The monomer–dimer gas on a two-dimensional net with coordination 4 and 5

The infinite net has sites A to E in each cell (r₁,r₂). The bonds are A–B, A–B(−1,0), A–C(0,−1), A–D, A–D(0,−1), B–C, B–E, B–E(0,−1), C–D, C–E(0,−1), D–E, D–E(−1,0) and their translates, where a bare letter means cell 0. Dimers cover bonds, no two sharing a site, with activity z = 1. Bound the pressure p = lim (ln Z)/N per site.

Bounds are rounded outwards (lower ones down, upper ones up). Gaps and percentages come from the printed numbers.

By Heilmann–Lieb the matching polynomial's roots are real, with squares x ≤ 4(5 − 1) = 16. So p is the mean of g(x) = ½ ln(1 + x), whose derivatives alternate in sign. By Godsil, ⟨xᵏ⟩ counts closed walks of length 2k on the tree of self-avoiding paths.

From A or E, the paths of 1, 2, … steps number 5, 19, 70, 250, 877, and the closed walks of 2, 4, … steps 5, 5² + 4×4 + 3 = 44, 5³ + 2×5×19 + 4×4² + 3² + 70 = 458, then 5176 and 61408.
From B or D, the paths of 1, 2, … steps number 5, 19, 70, 248, 881, and the closed walks of 2, 4, … steps 5, 5² + 4×4 + 3 = 44, 5³ + 2×5×19 + 4×4² + 3² + 70 = 458, then 5174 and 61350.
From C, the paths of 1, 2, … steps number 4, 16, 60, 224, 772, and the closed walks of 2, 4, … steps 4, 4² + 4×4 = 32, 4³ + 2×4×16 + 4×4² + 60 = 316, then 3460 and 40228.
With two rings of 3 bonds per cell, the mean first departs from that on the tree of all non-reversing paths at k = 3: 432 − 6×2/5 = 2148/5.

For k = 0, 1, …, the moments mₖ = ⟨xᵏ⟩ begin 1, 24/5, 208/5, 2148/5, 4832, 285744/5, 698504, 43685848/5. The means of (16 − x)xᵏ begin 56/5, 176/5, 236, 10208/5, 100816/5, 1079384/5.

A Gauss, Radau or Lobatto rule replaces the spectrum by a few weighted nodes with the same moments up to order K, fixing none, one or both ends of x's range as nodes. The others are the roots of a polynomial that is orthogonal under the weight which vanishes at those ends. The rule integrates a Hermite interpolant of g, whose remainder has one sign, so rules with a node at 0 give lower bounds and the others upper bounds.
K = 1: Lobatto gives (7/10) g(0) + (3/10) g(16), so p ≥ 0.424.
   Gauss gives g(24/5), so p ≤ 0.879.
K = 2: Radau gives (29/65) g(0) + (36/65) g(26/3), so p ≥ 0.628.
   Radau gives (196/225) g(22/7) + (29/225) g(16) ≈ 0.619 + 0.183, so p ≤ 0.802.
K = 3: Lobatto gives 0.3719 g(0) + 0.5648 g(295/44) + (259/4090) g(16) ≈ 0 + 0.5766 + 0.0897, so p ≥ 0.666.
   Gauss, from the roots of 116x² − 1437x + 2072, gives 0.6539 g(1.666) + 0.3461 g(10.72) ≈ 0.321 + 0.426, so p ≤ 0.747.
K = 4: Radau, from the roots of 74x² − 1188x + 3673, gives 0.2856 g(0) + 0.4787 g(4.180) + 0.23573 g(11.874) ≈ 0 + 0.3937 + 0.3012, so p ≥ 0.694.
   Radau, from the roots of 2194x² − 22748x + 25263, gives 0.5780 g(1.265) + 0.3891 g(9.103) + 0.03293 g(16) ≈ 0.236 + 0.450 + 0.047, so p ≤ 0.733.
K = 5: Lobatto, from the roots of 8421x² − 118712x + 307492, gives 0.2546 g(0) + 0.4479 g(3.420) + 0.2803 g(10.68) + 0.01720 g(16) ≈ 0 + 0.333 + 0.344 + 0.024, so p ≥ 0.701.
   Gauss, from the roots of 7343x³ − 143952x² + 687388x − 465612, gives 0.4665 g(0.8087) + 0.3606 g(6.251) + 0.1729 g(12.54) ≈ 0.1382 + 0.3572 + 0.2253, so p ≤ 0.721.
K = 6: Radau, from the roots of 194005x³ − 4504668x² + 29421356x − 47115666, gives 0.2110 g(0) + 0.38003 g(2.3794) + 0.27607 g(7.8685) + 0.13287 g(12.971) ≈ 0 + 0.23138 + 0.30126 + 0.17519, so p ≥ 0.7078.
   Radau, from the roots of 1565755x³ − 27724236x² + 115770452x − 65075502, gives 0.4252 g(0.6636) + 0.35372 g(5.3613) + 0.212061 g(11.6817) + 0.009013 g(16) ≈ 0.10821 + 0.32723 + 0.26933 + 0.01277, so p ≤ 0.7176.

Gaps are relative to the last row's midpoint, p ≈ 0.712, and some odd K are skipped.
K | p ≥ | p ≤ | gap/p
6 | 0.7078 | 0.7176 | 1.4%
7 | 0.7094 | 0.7146 | 0.73%
8 | 0.7110 | 0.7138 | 0.39%
10 | 0.71189 | 0.71267 | 0.11%
12 | 0.71213 | 0.71237 | 0.034%
13 | 0.71217 | 0.71230 | 0.018%
These rules and 13 exact moments took 2 s. The Mayer series begins 12/5 − 52/5 + 358/5 − 604 ≈ −540.4, with growing terms. At K = 8, knowing only x ≤ 32 gives p ≤ 0.7142, and having no ceiling p ≤ 0.7146, which multiply the gap by 1.1 and 1.3.

The covered share of the sites is ρ = ⟨zx/(1 + zx)⟩. Its derivatives in x alternate too, and the rules without the top node are Padé approximants. These are the first few.
ρ ≤ 24z/(5 + 24z) ≤ 0.8276
ρ ≥ 72z/(15 + 130z) ≥ 0.4965
ρ ≤ (2784z + 10360z²)/(580 + 7185z + 10360z²) ≤ 0.7252
ρ ≥ (1776z + 13120z²)/(370 + 5940z + 18365z²) ≥ 0.6036
ρ ≤ (176232z + 1927504z² + 2328060z³)/(36715 + 719760z + 3436940z² + 2328060z³) ≤ 0.6796
K = 13 gives 0.65210 ≤ ρ ≤ 0.65303. The Bethe approximation, which ignores rings, gives p ≈ 0.7137, and that lies 0.20% of p above the upper bound.